Two strictly correlated electrons in a dome-shaped dot with a dome-shaped core

In the continuous plane, two electrons have a density ρ that is the sum of a part ∝ (1 − r²/4)^(3/2) for r < 2, holding 1, and a part ∝ (1 − r²/36)² for r < 6, holding 1. Pairs at distance d repel with w = 1/d − 1/√(d² + 4). V is the least mean repulsion of any plan, a joint distribution of the two positions with density ρ.

Bounds on the repulsion are rounded outwards (lower ones down, upper ones up). Gaps come from the printed numbers.

The distance is at most r₁ + r₂, with equality on opposite sides of the centre. Its mean is therefore at most ∫rρ ≈ 1·0.9817 + 1·(96/35) ≈ 3.725, and as w is falling and convex, V ≥ w(∫rρ) ≥ 0.0319. Convexity also makes it best to match small radii with large ones, since swapping partners brings two distances closer together whenever one pair has both larger radii. With N(r) the mean number within r, the optimal plan has N(r₁) = t and N(r₂) = 2 − t, for t uniform in (0, 1). The two radii meet at r = 1.44.

To bound its energy, cut t into K equal slices. Since w is convex, a pair's mean repulsion in a slice is at least w at its mean distance (Jensen), and at most the chord of w there, drawn across all distances that the positions' ranges allow (w at the least, if they are unbounded). For K = 5, with the chords from unrounded radii:
t | inner radius | outer radius | mean distance | repulsion ≥ | ≤
0 to 0.2 | 0 to 0.545 | 3.87 to 6.00 | 0.360 + 4.47 | 0.0157 | 0.0209
0.2 to 0.4 | 0.545 to 0.794 | 3.08 to 3.87 | 0.674 + 3.46 | 0.0241 | 0.0261
0.4 to 0.6 | 0.794 to 1.01 | 2.37 to 3.08 | 0.9014 + 2.726 | 0.0342 | 0.0369
0.6 to 0.8 | 1.01 to 1.21 | 1.73 to 2.37 | 1.109 + 2.024 | 0.0501 | 0.0540
0.8 to 1 | 1.21 to 1.44 | 1.44 to 1.73 | 1.322 + 1.575 | 0.0611 | 0.0631

Averaging over the slices, with the last upper bound standing for V in gap/V:
K | V ≥ | V ≤ | gap/V | time
1 | 0.0319 | 0.1811 | 400% | <0.01 s
2 | 0.0360 | 0.0575 | 58% | <0.01 s
5 | 0.03704 | 0.04020 | 8.5% | 0.01 s
20 | 0.037284 | 0.037487 | 0.54% | 0.03 s
100 | 0.0372992 | 0.0373084 | 0.025% | 0.2 s
500 | 0.03729993 | 0.03730041 | 0.0013% | 0.7 s

The dual certificate is the Kantorovich potential u, with u′(r) = w′(r + f), where f is the partner's radius, and u(∞) = 0. Then u(r₁) + u(r₂) − w(d) is greatest on the plan, where it equals 0.1305, so V = ∫ρu − 0.1305. Uncertified values:
r | N(r) | f | w(r + f) | u(r) | u(f)
0.12 | 0.010 | 5.31 | 0.0113 | 0.1299 | 0.0120
0.27 | 0.051 | 4.76 | 0.0141 | 0.1288 | 0.0157
0.47 | 0.151 | 4.104 | 0.0183 | 0.1270 | 0.0218
0.68 | 0.302 | 3.44 | 0.0244 | 0.1242 | 0.0307
0.85 | 0.451 | 2.896 | 0.0315 | 0.1209 | 0.0410
1 | 0.594 | 2.396 | 0.0407 | 0.1170 | 0.0542
1.2 | 0.788 | 1.76 | 0.0579 | 0.1089 | 0.0795
1.3 | 0.881 | 1.598 | 0.0611 | 0.1038 | 0.0878
1.5 | 1.049 | 1.379 | 0.0621 | 0.0930 | 0.0996
2 | 1.298 | 1.1115 | 0.0510 | 0.0686 | 0.1130
3.1 | 1.606 | 0.787 | 0.0285 | 0.0367 | 0.1223
4.1 | 1.849 | 0.471 | 0.0183 | 0.0219 | 0.1270